Weighted clusters for the SU(3) Heisenberg model on the simple cubic lattice

SU(3) spins, each with three colours, sit on the infinite simple cubic lattice. Its 3D cell has one site (A), and A(1,0,0) is A shifted by (1,0,0) cells. Each cell's three bonds are equivalent, with J = 1: A–A(1,0,0), A–A(0,1,0), A–A(0,0,1).
H = Σ J Pᵢⱼ counts each bond once. Pᵢⱼ swaps two sites' colours. Bound the ground-state energy per site, e.

Bounds are rounded outwards (lower ones down, upper ones up), and a tiny safety margin can shift even round values. Gaps and percentages come from the printed numbers.

Let p be the mean of ⟨P⟩ over the bonds. Then e = 3p. The contents of Young diagrams with at most three rows show 6p ≥ −2 on a six-arm star (A, A(1,0,0), A(−1,0,0), A(0,1,0), A(0,−1,0), A(0,0,1), A(0,0,−1)). Multiplying by 0.5 gives e ≥ −1.0000.

Any state bounds e from above. These repeat a unit along the given cell vectors, perhaps with commuting or disjoint gates on top, so that interval arithmetic can evaluate them on the infinite lattice.
optimized unit | repeated by | e ≤
two unentangled spins | (1,1,0) (1,0,1) (0,1,1) | 10⁻⁶
one 9-site cluster | (2,−1,0) (1,0,2) (0,2,−1) | −0.3149
one 9-site cluster joined by three 3-site gates | (2,−1,0) (1,0,2) (0,2,−1) | −0.4376

For Anderson's cluster bound, spread one cell's total coupling, 3 for p, over the matching terms in a cluster, to make an operator W. Averaged over its symmetry copies, ⟨W⟩ = e in the ground state, so e ≥ λ for its lowest eigenvalue λ. The weights can be tuned, and other terms added with weights that cancel over equivalent places, since neither changes that average. These are five of 25 clusters tried with tuned weights, each the best trade-off of bound and simplicity in its size range, except IV, picked as a weaker contrast:
I, a square: A, A(1,0,0), A(1,1,0), A(0,1,0)
II, A with its six neighbours: A, A(1,0,0), A(−1,0,0), A(0,1,0), A(0,−1,0), A(0,0,1), A(0,0,−1)
III, A with its six neighbours and one further site: A, A(−1,0,0), A(1,0,0), A(−2,0,0), A(0,1,0), A(0,−1,0), A(0,0,1), A(0,0,−1)
IV, a hexagon with two of its 20 neighbours: A, A(1,0,0), A(1,1,0), A(1,1,1), A(0,1,1), A(0,0,1), A(0,1,0), A(1,0,1)
V, A with its six neighbours and four further sites: A, A(−1,0,0), A(1,0,0), A(0,1,0), A(0,−1,0), A(0,0,1), A(0,0,−1), A(0,1,1), A(0,1,−1), A(0,−1,1), A(0,−1,−1)

The table has certified lower bounds on e, with the number of free weights in brackets. The gap is from a row's best bound to the best trial state's energy, relative to 1.4376, that state's depth below the infinite-temperature energy 1.
cluster | sites | bonds | equal weights | tuned weights | added pair terms | added three-site terms | gap | seconds
I | 4 | 4 | −1.5001 | none free | none free | none free | 74% | <0.1
II | 7 | 6 | −1.0001 | none free | none free | none free | 39% | 0.1
III | 8 | 7 | −1.2653 | −1.0001 (3) | −1.0001 (7) | −1.0001 (16) | 39% | 0.4
IV | 8 | 12 | −1.2248 | none free | none free | none free | 55% | <0.1
V | 11 | 14 | −1.4292 | −1.0001 (2) | −1.0001 (6) | not run | 39% | 5
The 7 sites of II beat the 8 of IV by 0.2247.

Number the sites of II from 1 to 7. Equal weights put 0.5 for p on 1–2, 1–3, 1–4, 1–5, 1–6, 1–7. For the Young diagrams [3,3,1], [4,2,1], [5,1,1], [3,2,2], [6,1], W's lowest levels are −1.0000, −1.0000, −1.0000, −0.5000, −0.5000, and no other sector goes below the least of them. Interval Cholesky factorization proves W ≥ −1.0001, so e ≥ −1.0001.

No cluster here improves on the −1.0000 worked out above. So −1.0000 ≤ e ≤ −0.4376, which is 0.4376 to 1.0000 below the unentangled state's 0. Diagonalizing 9 sites with periods (2,−1,0) (1,0,2) (0,2,−1) gives an uncertified −1.0000.